Weighted clusters for the SU(3) Heisenberg model on the J₁–J₂–J₃ honeycomb lattice, J = (1, 1, 0.6)

SU(3) spins, each with three colours, sit on the infinite J₁–J₂–J₃ honeycomb lattice. Its 2D cell has two sites (A1, A2), and A2(−1,0) is A2 shifted by (−1,0) cells. Each cell's twelve bonds form three symmetry classes:
class 1, J₁ = 1: A1–A2, A1–A2(−1,0), A1–A2(0,−1) (first neighbours, making a connected net)
class 2, J₂ = 1: A1–A1(1,0), A1–A1(0,1), A1–A1(1,−1), A2–A2(1,0), A2–A2(0,1), A2–A2(1,−1) (second neighbours, making separate nets)
class 3, J₃ = 0.6: A1–A2(1,−1), A1–A2(−1,1), A1–A2(−1,−1) (third neighbours, making separate nets)
H = Σ J Pᵢⱼ counts each bond once. Pᵢⱼ swaps two sites' colours. Bound the ground-state energy per site, e.

Bounds are rounded outwards (lower ones down, upper ones up). Unless stated otherwise, gaps and percentages come from the printed numbers.

Let p₁, p₂, p₃ be the means of ⟨P⟩ over each class. Then e = 1.5 p₁ + 3p₂ + 0.9 p₃. The contents of Young diagrams with at most three rows show 3p₁ + 6p₂ ≥ −2 on a nine-arm star and 3p₁ + 6p₂ + 3p₃ ≥ −2 on a twelve-arm star. Multiplying by 0.2 and 0.3 and summing gives e ≥ −1.0000.

Any state bounds e from above. These repeat a unit along the given cell vectors, perhaps with commuting or disjoint gates on top, so that interval arithmetic can evaluate them on the infinite lattice.
optimized unit | repeated by | e ≤
six unentangled spins | (1,1) (1,−2) | 0.8 + 10⁻⁶
one 10-site and one 8-site cluster | (4,−5) (1,1) | 0.3742
one 10-site and one 8-site cluster joined by six 3-site gates | (4,−5) (1,1) | 0.2649

For Anderson's cluster bound, spread one cell's total couplings, 3 for p₁, 6 for p₂ and 1.8 for p₃, over the matching terms in a cluster, to make an operator W. Averaged over its symmetry copies, ⟨W⟩ = 2e in the ground state, so e ≥ λ/2 for its lowest eigenvalue λ. The weights can be tuned, and other terms added with weights that cancel over equivalent places, since neither changes that average. These are five of 38 clusters tried with tuned weights, each the best trade-off of bound and simplicity in its size range, except II, picked as a weaker contrast:
I, A1 with four of its twelve neighbours: A1, A2, A2(−1,0), A2(0,−1), A2(−1,−1)
II, a 6-site simplex: A1, A2, A1(1,0), A2(0,−1), A1(1,−1), A2(1,−1)
III, A1 with six of its twelve neighbours: A1, A2, A2(−1,0), A2(0,−1), A2(−1,−1), A1(−1,0), A1(0,−1)
IV, a triangle with six of its 16 neighbours: A1, A2, A1(1,0), A2(0,−1), A2(1,−1), A2(1,0), A2(−1,0), A2(0,1), A2(−1,1)
V, A1 with ten of its twelve neighbours: A1, A2, A2(−1,0), A2(0,−1), A2(−1,−1), A1(−1,0), A1(0,−1), A1(1,−1), A1(−1,1), A1(1,0), A1(0,1)

The table has certified lower bounds on e, with the number of free weights in brackets. The gap is from a row's best bound to the best trial state's energy, relative to 1.5351, that state's depth below the infinite-temperature energy 1.8.
cluster | sites | bonds by class | equal weights | tuned weights | added pair terms | added three-site terms | gap | seconds
I | 5 | 3+5+1 | −2.0695 | −1.8602 (3) | none free | −1.8602 (4) | 138% | 0.2
II | 6 | 6+6+3 | −2.2067 | none free | none free | none free | 161% | <0.1
III | 7 | 7+8+3 | −1.5241 | −1.1283 (8) | none free | −0.9471 (19) | 79% | 0.5
IV | 9 | 6+13+4 | −1.3721 | −0.8073 (10) | −0.8037 (14) | −0.7121 (41) | 64% | 3
V | 11 | 11+17+7 | −0.8437 | −0.4752 (17) | −0.4722 (24) | not run | 48% | 16
On V, tuned weights close 33% of the gap from −0.8437 and added pair terms 0.27%. The 5 sites of I beat the 6 of II by 0.3465.

Number the sites of IV from 1 to 9. Each row's terms share its weight evenly.
for | terms | equal weight | mean in a ground state of that W | tuned weight
p₁ | 1–2, 2–3 | 1 | 0.746 | 1.785
p₁ | 1–4, 3–5 | 1 | −0.369 | 0.858
p₁ | 1–7, 3–6 | 1 | −0.843 | 0.357
p₂ | 1–3 | 6/13 | 0.179 | 0.434
p₂ | 2–4, 2–5 | 12/13 | −0.464 | 1.748
p₂ | 2–6, 2–7 | 12/13 | 0.051 | 1.104
p₂ | 2–8, 2–9 | 12/13 | −0.333 | 1.254
p₂ | 4–5 | 6/13 | −0.488 | 0.394
p₂ | 4–7, 5–6 | 12/13 | −0.340 | 0.421
p₂ | 6–8, 7–9 | 12/13 | −0.577 | 0.38
p₂ | 8–9 | 6/13 | −0.361 | 0.265
p₃ | 1–5, 3–4 | 0.9 | 0.044 | 1.057
p₃ | 1–9, 3–8 | 0.9 | −0.526 | 0.743
Equal weights let p₁ be −0.843 on 1–7 but 0.746 on the equivalent 1–2. Tuning gives these two terms the weights 0.18 and 0.89, and both means become 0.038 in a mixture of the tuned W's lowest states. For the Young diagrams [3,3,3], [4,3,2], [4,4,1], [5,3,1], [5,2,2], W's lowest levels are −1.6151, −1.6147, −1.5166, −1.3614, −1.3315, and no other sector goes below the least of them. With these rounded weights, interval Cholesky factorization proves W ≥ −1.6151, so e ≥ −0.8076. The table's −0.8073 comes from a separate certificate, with the weights tuned to seven decimals.

That optimum still tells apart operators that the lattice makes equivalent. Added terms equalize the sets (a) and (b) in turn, each the best of up to four tried, using three of the four further free weights.
set | added terms | mean just before its turn | weight
(a) | P on 4–6, 5–7 | 0.682 | 0.085
(a) | P on 4–9, 5–8 | 0.583 | −0.023
(a) | P on 6–9, 7–8 | 0.586 | −0.062
(b) | P on 1–6, 3–7 | 0.428 | −0.048
(b) | P on 1–8, 3–9 | 0.495 | 0.048
The 13 earlier weights are now 1.789, 0.838, 0.373, 0.423, 1.75, 1.12, 1.269, 0.39, 0.405, 0.375, 0.268, 1.012, 0.788. With this rounding, W ≥ −1.6079, so e ≥ −0.8040, a gain of 0.0036. With unrounded weights, the two steps bring 77% and 23% of the gain. The table's −0.8037 comes from a separate certificate, with all 14 free weights tuned to seven decimals.

The best lower bound is the table's entry for V with added pair terms, whose certificate isn't printed. So −0.4722 ≤ e ≤ 0.2649, which is 0.5351 to 1.2722 below the unentangled state's 0.8.
uncertified mean | optimum of cluster V | best trial state | difference × coefficient in e
p₁ | 0.2460 | 0.2083 | −0.0566
p₂ | −0.2448 | −0.1228 | 0.3660
p₃ | −0.1185 | 0.3564 | 0.4274
The last column adds up to 0.7368, which differs from cluster V's gap of 0.7371 owing to rounding.

Retuning cluster IV, without added terms, at other values of J₂ gives these bounds, beside its uncertified means:
J₂ | e ≥ | p₁ | p₂ | p₃
0.25 | −0.6745 | −0.32 | 0.09 | −0.29
0.5 | −0.6428 | −0.16 | −0.02 | −0.41
0.75 | −0.7024 | −0.05 | −0.12 | −0.41
1.25 | −0.9451 | 0.15 | −0.23 | −0.34
1.5 | −1.1373 | 0.22 | −0.28 | −0.25
2 | −1.5783 | 0.27 | −0.31 | −0.16
Used as a trial state at another J₂, the original ground state has energy e + (3p₂)(J₂ − 1), which can't be below that row's bound. Since e ≤ 0.2649, J₂ = 2 gives p₂ ≥ (−1.5783 − 0.2649)/3 ≥ −0.615 and J₂ = 0.25 gives p₂ ≤ (−0.6745 − 0.2649)/(−2.25) ≤ 0.418.